Concavity in a coupling for the quantum dimer model on a graph of eight sites and 13 bonds

The bonds ⟨ij⟩ are 1–2, 1–3, 2–3, 2–4, 3–4, 3–5, 3–6, 4–6, 4–7, 5–6, 5–8, 6–7, 6–8. The states are the coverings of all sites by disjoint bonds. Each way of re-pairing two dimers has amplitude −t, and adds v to the energy of the covering that allows it. Bound the lowest eigenvalue E(v) over the whole range given, and at its midpoint the ground-state mean O of dH/dv, which is the number of possible re-pairings.
  (a) t = 1; −2 ≤ v ≤ 2
  (b) t = 1; 1 ≤ v ≤ 5
  (c) t = 1; −4 ≤ v ≤ 0
  (d) t = 1; −6 ≤ v ≤ −2

Bounds are rounded outwards (lower ones down, upper ones up). Percentages come from the rounded numbers as printed.

(a) No off-diagonal element is positive, so by Perron–Frobenius some ground state is nonnegative and has every symmetry. The amplitudes are ψ₁ on [1–2 3–4 5–8 6–7], ψ₂ on [1–2 3–5 4–7 6–8], ψ₃ on [1–2 3–6 4–7 5–8], ψ₄ on [1–3 2–4 5–8 6–7]. On the amplitudes, H acts as
  (Hψ)₁ = 2vψ₁ − ψ₃ − ψ₄
  (Hψ)₂ = vψ₂ − ψ₃
  (Hψ)₃ = −ψ₁ − ψ₂ + 2vψ₃
  (Hψ)₄ = −ψ₁ + vψ₄

For any positive ψ, the lowest level is a weighted average of the entry-by-entry ratios Hψ/ψ, as the overlap of ψ with that nonnegative ground state shows. So the least ratio is a lower bound (Barta). Barta's bound at the two ends:
  at v = −2, ψ = (33, 10, 33, 10) gives Hψ = (−175, −53, −175, −53) and E ≥ −175/33 ≥ −5.31
  at v = 2, ψ = (34, 55, 34, 55) gives Hψ = (47, 76, 47, 76) and E ≥ 76/55 ≥ 1.38
A minimum of linear functions is concave, so in between E lies above the chord through these bounds: E ≥ −1.965 + 1.6725v.

The trial state (13, 8, 13, 8) gives
  E ≤ [−273 − 104 − 273 − 104 + (338 + 64 + 338 + 64)v]/(169 + 64 + 169 + 64) = (−754 + 804v)/466,
so −1.965 ≤ E(0) ≤ −1.61. The midpoint's ground state is a trial state at both ends, so E(midpoint ± s) ≤ E(midpoint) ± sO. Thus (1.38 + 1.61)/2 ≤ O ≤ (−1.61 + 5.31)/2, or 1.495 ≤ O ≤ 1.850. Numerically (uncertified) E(0) ≈ −1.618 and O ≈ 1.724, so the range is 21% of |O|.

(b) Now
  (Hψ)₁ = 2vψ₁ − ψ₃ − ψ₄
  (Hψ)₂ = vψ₂ − ψ₃
  (Hψ)₃ = −ψ₁ − ψ₂ + 2vψ₃
  (Hψ)₄ = −ψ₁ + vψ₄

Barta's bound at the two ends:
  at v = 1, ψ = (1, 1, 1, 1) gives Hψ = (0, 0, 0, 0) and E ≥ 0
  at v = 5, ψ = (13, 55, 13, 55) gives Hψ = (62, 262, 62, 262) and E ≥ 262/55 ≥ 4.76
The chord gives E ≥ −1.19 + 1.19v.

The trial state (5, 12, 5, 12) gives
  E ≤ [−85 − 60 − 85 − 60 + (50 + 144 + 50 + 144)v]/(25 + 144 + 25 + 144) = (−290 + 388v)/338,
so 2.380 ≤ E(3) ≤ 2.59. The ends then give (4.76 − 2.59)/2 ≤ O ≤ (2.59)/2, or 1.085 ≤ O ≤ 1.295. Numerically E(3) ≈ 2.586 and O ≈ 1.146, so the range is 18% of |O|.

(c) Now
  (Hψ)₁ = 2vψ₁ − ψ₃ − ψ₄
  (Hψ)₂ = vψ₂ − ψ₃
  (Hψ)₃ = −ψ₁ − ψ₂ + 2vψ₃
  (Hψ)₄ = −ψ₁ + vψ₄

Barta's bound at the two ends:
  at v = −4, ψ = (57, 11, 57, 11) gives Hψ = (−524, −101, −524, −101) and E ≥ −524/57 ≥ −9.20
  at v = 0, ψ = (55, 34, 55, 34) gives Hψ = (−89, −55, −89, −55) and E ≥ −89/55 ≥ −1.62
The chord gives E ≥ −1.62 + 1.895v.

The trial state (10, 3, 10, 3) gives
  E ≤ [−130 − 30 − 130 − 30 + (200 + 9 + 200 + 9)v]/(100 + 9 + 100 + 9) = (−320 + 418v)/218,
so −5.410 ≤ E(−2) ≤ −5.3. The ends then give (−1.62 + 5.3)/2 ≤ O ≤ (−5.3 + 9.2)/2, or 1.840 ≤ O ≤ 1.950. Numerically E(−2) ≈ −5.303 and O ≈ 1.916, so the range is 5.7% of |O|.

(d) Now
  (Hψ)₁ = 2vψ₁ − ψ₃ − ψ₄
  (Hψ)₂ = vψ₂ − ψ₃
  (Hψ)₃ = −ψ₁ − ψ₂ + 2vψ₃
  (Hψ)₄ = −ψ₁ + vψ₄

Barta's bound at the two ends:
  at v = −6, ψ = (57, 8, 57, 8) gives Hψ = (−749, −105, −749, −105) and E ≥ −749/57 ≥ −13.15
  at v = −2, ψ = (33, 10, 33, 10) gives Hψ = (−175, −53, −175, −53) and E ≥ −175/33 ≥ −5.31
The chord gives E ≥ −1.39 + 1.96v.

The trial state (5, 1, 5, 1) gives
  E ≤ [−30 − 5 − 30 − 5 + (50 + 1 + 50 + 1)v]/(25 + 1 + 25 + 1) = (−70 + 102v)/52,
so −9.230 ≤ E(−4) ≤ −9.19. The ends then give (−5.31 + 9.19)/2 ≤ O ≤ (−9.19 + 13.15)/2, or 1.940 ≤ O ≤ 1.980. Numerically E(−4) ≈ −9.193 and O ≈ 1.964, so the range is 2.0% of |O|.